Building the Kantorovich potential of five electrons on 9 sites of a simple cubic lattice

A finite lattice model has five electrons, at most one per site. The sites are A (2,0,0), B (2,1,0), C (0,1,1), D (1,1,1), E (2,1,1), F (1,2,1), G (0,1,2), H (1,1,2), J (2,1,2). The Coulomb pair energy 120/r is rounded to w = 120, 85, 69, 60, 54, 49, 42, 40 at squared distances r² = 1, 2, 3, 4, 5, 6, 8, 9. The mean occupations are ρ = A 0.3, B 0.45, C 0.5, D 0.85, E 0.7, F 0.6, G 0.4, H 0.65, J 0.55. A plan is a mixture of configurations (lists of occupied sites) with these means, and V is the least mean repulsion of any plan. No quantum state with these occupations has less.

The pair energies are
    B  C   D   E   F   G   H   J
A 120 49  69  85  49  40  49  54
B     54  85 120  69  42  54  60
C        120  60  85 120  85  54
D            120 120  85 120  85
E                 85  54  85 120
F                     69  85  69
G                        120  60
H                            120

Given any potential u on the sites, call a configuration's repulsion minus its sum of u its net energy. If c is the lowest of the 126 net energies, averaging gives V ≥ c + Σ u_i ρ_i. Start from the Hartree potential Σ_{j≠i} w_ij ρ_j, rounded: u = A 304, B 346, C 367, D 434, E 405, F 371, G 353, H 408, J 370. The lowest is ACEFH, with c = 717 − 304 − 367 − 405 − 371 − 408 = −1138, so V ≥ −1138 + 1915.3 = 777.3.

If every lowest configuration has at most k electrons in a set S, but ρ(S) > k, raising u on S by δ gains δ(ρ(S) − k), until a fuller configuration ties. Each step scans many sets for an S with a large gain. It lists the configurations that are lowest, then one that ties with them soonest and its present net energy.
1. S = DEHJ has ρ = 2.75 but gets 2 from ACEFH. ADEGJ has 3 there, at 772 − 304 − 434 − 405 − 353 − 370 = −1094, so δ = 44. Now u = (304, 346, 367, 478, 449, 371, 353, 452, 414), c = −1226, V ≥ 810.3.
2. S = DEFHJ has ρ = 3.35 but gets 3 from ACEFH, ADEGJ. CEFHJ has 4 there, at 848 − 367 − 449 − 371 − 452 − 414 = −1205, so δ = 21. Now u = (304, 346, 367, 499, 470, 392, 353, 473, 435), c = −1289, V ≥ 817.65.
3. S = BDEFGH has ρ = 3.65 but gets 3 from ACEFH, ADEGJ, CEFHJ. DEFGJ has 4 there, at 867 − 499 − 470 − 392 − 353 − 435 = −1282, so δ = 7. Now u = (304, 353, 367, 506, 477, 399, 360, 480, 435), c = −1310, V ≥ 822.2.
4. S = BCDEGH has ρ = 3.55 but gets 3 from ACEFH, ADEGJ, CEFHJ, DEFGJ. BCDHJ has 4 there, at 837 − 353 − 367 − 506 − 480 − 435 = −1304, so δ = 6. Now u = (304, 359, 373, 512, 483, 399, 366, 486, 435), c = −1328, V ≥ 825.5.
5. S = BCDEFGH has ρ = 4.15 but gets at most 4 from ACEFH, ADEGJ, BCDHJ, CEFHJ, DEFGJ. BDEGH has 5 there, at 885 − 359 − 512 − 483 − 366 − 486 = −1321, so δ = 7. Now u = (304, 366, 380, 519, 490, 406, 373, 493, 435), c = −1356, V ≥ 826.55.
6. S = AD has ρ = 1.15 but gets at most 1 from ACEFH, BCDHJ, BDEGH, CEFHJ, DEFGJ. ADEGH has 2 there, at 827 − 304 − 519 − 490 − 373 − 493 = −1352, so δ = 4. Now u = (308, 366, 380, 523, 490, 406, 373, 493, 435), c = −1360, V ≥ 827.15.
7. S = BCDEF has ρ = 3.1 but gets at most 3 from ACEFH, ADEGH, BCDHJ, BDEGH, DEFGJ. BCEFH has 4 there, at 782 − 366 − 380 − 490 − 406 − 493 = −1353, so δ = 7. Now u = (308, 373, 387, 530, 497, 413, 373, 493, 435), c = −1381, V ≥ 827.85.
8. S = AD has ρ = 1.15 but gets at most 1 from ACEFH, BCDHJ, BCEFH, BDEGH, DEFGJ. ADEFH has 2 there, at 867 − 308 − 530 − 497 − 413 − 493 = −1374, so δ = 7. Now u = (315, 373, 387, 537, 497, 413, 373, 493, 435), c = −1388, V ≥ 828.9.
9. S = BCDEF has ρ = 3.1 but gets at most 3 from ACEFH, ADEFH, ADEGH, BCDHJ, BDEGH, DEFGJ. BCDEH has 4 there, at 903 − 373 − 387 − 537 − 497 − 493 = −1384, so δ = 4. Now u = (315, 377, 391, 541, 501, 417, 373, 493, 435), c = −1400, V ≥ 829.3.
10. S = ABCDFG has ρ = 3.1 but gets 3 from ACEFH, ADEFH, BCDEH, BCDHJ, BDEGH, DEFGJ. BDFGJ has 4 there, at 744 − 377 − 541 − 417 − 373 − 435 = −1399, so δ = 1. Now u = (316, 378, 392, 542, 501, 418, 374, 493, 435), c = −1403, V ≥ 829.4.
11. S = ACDG has ρ = 2.05 but gets 2 from ACEFH, ADEFH, BCDEH, BCDHJ, BDEGH, BDFGJ, DEFGJ. ACDEH has 3 there, at 842 − 316 − 392 − 542 − 501 − 493 = −1402, so δ = 1. Now u = (317, 378, 393, 543, 501, 418, 375, 493, 435), c = −1405, V ≥ 829.45.

The lowest configurations can now be mixed into ρ, and such a plan attains the bound:
probability | configuration | repulsion | sum of u
0.25 | DEFGJ | 120 + 120 + 85 + 85 + 85 + 54 + 120 + 69 + 69 + 60 = 867 | 2272
0.2 | BCDHJ | 54 + 85 + 54 + 60 + 120 + 85 + 54 + 120 + 85 + 120 = 837 | 2242
0.15 | ACEFH | 49 + 85 + 49 + 49 + 60 + 85 + 85 + 85 + 85 + 85 = 717 | 2122
0.1 | ADEFH | 69 + 85 + 49 + 49 + 120 + 120 + 120 + 85 + 85 + 85 = 867 | 2272
0.1 | BCDEH | 54 + 85 + 120 + 54 + 120 + 60 + 85 + 120 + 120 + 85 = 903 | 2308
0.1 | BDFGJ | 85 + 69 + 42 + 60 + 120 + 85 + 85 + 69 + 69 + 60 = 744 | 2149
0.05 | ACDEH | 49 + 69 + 85 + 49 + 120 + 60 + 85 + 120 + 120 + 85 = 842 | 2247
0.05 | BDEGH | 85 + 120 + 42 + 54 + 120 + 85 + 120 + 54 + 85 + 120 = 885 | 2290
Hence V = 0.25·867 + 0.2·837 + 0.15·717 + 0.1·867 + 0.1·903 + 0.1·744 + 0.05·842 + 0.05·885 = 829.45, which is 127.92 below the mean field, Σ_{i<j} w_ij ρ_i ρ_j ≈ 957.37. Relative to that 127.92, the gap was 41% initially, 5.7% after step 3, 1.8% after step 6, 0.12% after step 9 and 0.039% after step 10.

Since c doesn't depend on ρ, the same u is a tangent bound for every other density:
charge moved | tangent bound | exact | an optimal plan
0.1 from H to F | 829.45 − 0.1·75 = 821.95 | 823.6 | 0.2 BDFGJ + 0.2 DEFGJ + 0.15 ACEFH + 0.15 BCDEH + 0.1 ADEFH + 0.1 BCDHJ + 0.05 ACDEH + 0.05 CDEFJ
0.2 from B to G | 829.45 − 0.2·3 = 828.85 | 837.05 | 0.2 BCDHJ + 0.2 DEFGH + 0.15 ACEFH + 0.15 DEFGJ + 0.1 CDEGJ + 0.05 ACDEH + 0.05 ADEGH + 0.05 ADFGJ + 0.05 BDFGJ
0.35 from B to A | 829.45 − 0.35·61 = 808.1 | 811.85 | 0.25 ACDEH + 0.25 DEFGJ + 0.15 ACEFH + 0.1 ADFGJ + 0.1 ADFHJ + 0.1 BCDHJ + 0.05 ADEGH
0.6 from E to G | 829.45 − 0.6·126 = 753.85 | 815 | 0.35 BCDGJ + 0.3 ADFGH + 0.15 DFGHJ + 0.1 CEFGH + 0.05 BCFGH + 0.05 BDGHJ